Randomly cut springs in a harmonic striped square lattice: the zero-point energy

Atoms of mass 1 (A) and 1/4 (B) on the infinite striped square lattice (rows of A sites alternate with rows of B sites) have one displacement x each. An A site (1/2 of all) has 2 AA bonds and 2 AB bonds, and a B site has 2 AB bonds and 2 BB bonds. A bond costs ½K(x_i − x_j)², with K = 1 (AA), 1 (AB) and 1 (BB). Independently, with probability 1/2, each BB bond is removed.
Bound the quantum ground-state energy per atom, e, with ħ = 1.

Bounds and ranges, including those in percent, are rounded outwards (lower ends down, upper ends up). Gaps and other percentages come from the printed bounds.

Let ξ = 1 or 0 be the factor on a BB bond's stiffness, so that ξ_k = ⟨ξᵏ⟩ = 1/2 for every k ≥ 1. With D the force-constant matrix in mass-weighted coordinates, e = ½ tr √D per atom. This is 1.44145 to 1.44155 if every ξ = 1, and 1.14893 to 1.14898 if every ξ = 0. It is jointly concave in the ξ's and, as a trace norm, jointly convex in their square roots. By Jensen's inequality, the uniform crystal with ξ = 1/2 gives e ≤ 1.3127, and that with ξ = 1/4 = ⟨√ξ⟩² gives e ≥ 1.2370. Raising one ξ lowers D^(−1/2), and with it the slope of e in any other, so e is also concave in the probability. Two pure domains thus give e ≥ 1/2 × 1.44145 + 1/2 × 1.14893 ≥ 1.2951.

At most μ₀ = 1 mode per atom can have ω > 0. The moments μ_k = tr Dᵏ per atom are sums over closed walks on the springs. Staying on one has the weight K(1/m_i + 1/m_j), and stepping to another at the same atom ±K/m. Using one BB bond j times brings a factor ξ_j:
μ₁ = 6 + 4ξ₁ = 8
μ₂ = 49 + 64ξ₁ + 32ξ₂ + 16ξ₁² = 101
μ₃ = 444 + 864ξ₁ + 768ξ₂ + 384ξ₁² + 256ξ₃ + 384ξ₁ξ₂ = 1580
μ₄ = 4195 + 10880ξ₁ + 13312ξ₂ + 6656ξ₁² + 8192ξ₃ + 12288ξ₁ξ₂ + 2048ξ₄ + 4096ξ₁ξ₃ + 2304ξ₂² + 512ξ₁²ξ₂ = 27811

Now 2e sums ω over the modes, and μ_k sums ω²ᵏ. By Hölder's inequality, e ≤ ½√(μ₀μ₁) ≤ 1.4143 and e ≥ ½√(μ₁³/μ₂) ≥ 1.1257. Polynomials that are nonnegative for ω ≥ 0 and have no odd power beyond ω, summed over the modes, do better:
(ω − 2)²(ω − 4)²(ω² + 12ω + 44) = ω⁶ − 48ω⁴ + 1200ω² − 3456ω + 2816 ≥ 0, so 6912e ≤ 2816μ₀ + 1200μ₁ − 48μ₂ + μ₃, or e ≤ 1.3235.
ω(ω − 3)²(ω − 4)²(61ω³ + 854ω² + 4309ω + 8232) = 61ω⁸ − 3194ω⁶ + 64621ω⁴ − 762480ω² + 1185408ω ≥ 0, so 2370816e ≥ 762480μ₁ − 64621μ₂ + 3194μ₃ − 61μ₄, or e ≥ 1.2329.

Such polynomials with n double roots need the moments up to μ_2n, and the best roots are Gauss nodes. The moments are exact, from an expansion in the fluctuations of ξ with the listed number of terms.
n | μ_2n/μ_(2n−1) | terms | e ≥ | e ≤ | gap/upper bound | seconds from n − 1 to n
2 | 17.6 | 61 | 1.2433 | 1.3232 | 6.0% | 0.002
3 | 19.8 | 215 | 1.2766 | 1.3078 | 2.4% | 0.003
4 | 20.8 | 681 | 1.2888 | 1.3041 | 1.2% | 0.007
5 | 21.4 | 2067 | 1.2930 | 1.3021 | 0.70% | 0.01
6 | 21.8 | 6157 | 1.2959 | 1.3013 | 0.41% | 0.03
8 | 22.3 | 52256 | 1.29792 | 1.30054 | 0.20% | 0.3
10 | 22.7 | 426286 | 1.29889 | 1.30027 | 0.11% | 3
12 | 22.9 | 3401177 | 1.29932 | 1.30015 | 0.064% | 32
In all, 1.29932 ≤ e ≤ 1.30015.

The random mixture lies 0.31% to 0.39% above two pure domains. At other probabilities, with n = 11:
probability | μ₁ | μ₂ | e ≥ | e ≤ | excess over domains
0.1 | 9.6 | 148.36 | 1.41325 | 1.41424 | 0.06% to 0.15%
0.25 | 9 | 130 | 1.37119 | 1.37221 | 0.20% to 0.29%
0.75 | 7 | 74 | 1.22478 | 1.22582 | 0.21% to 0.31%
0.9 | 6.4 | 58.76 | 1.17913 | 1.18011 | 0.07% to 0.17%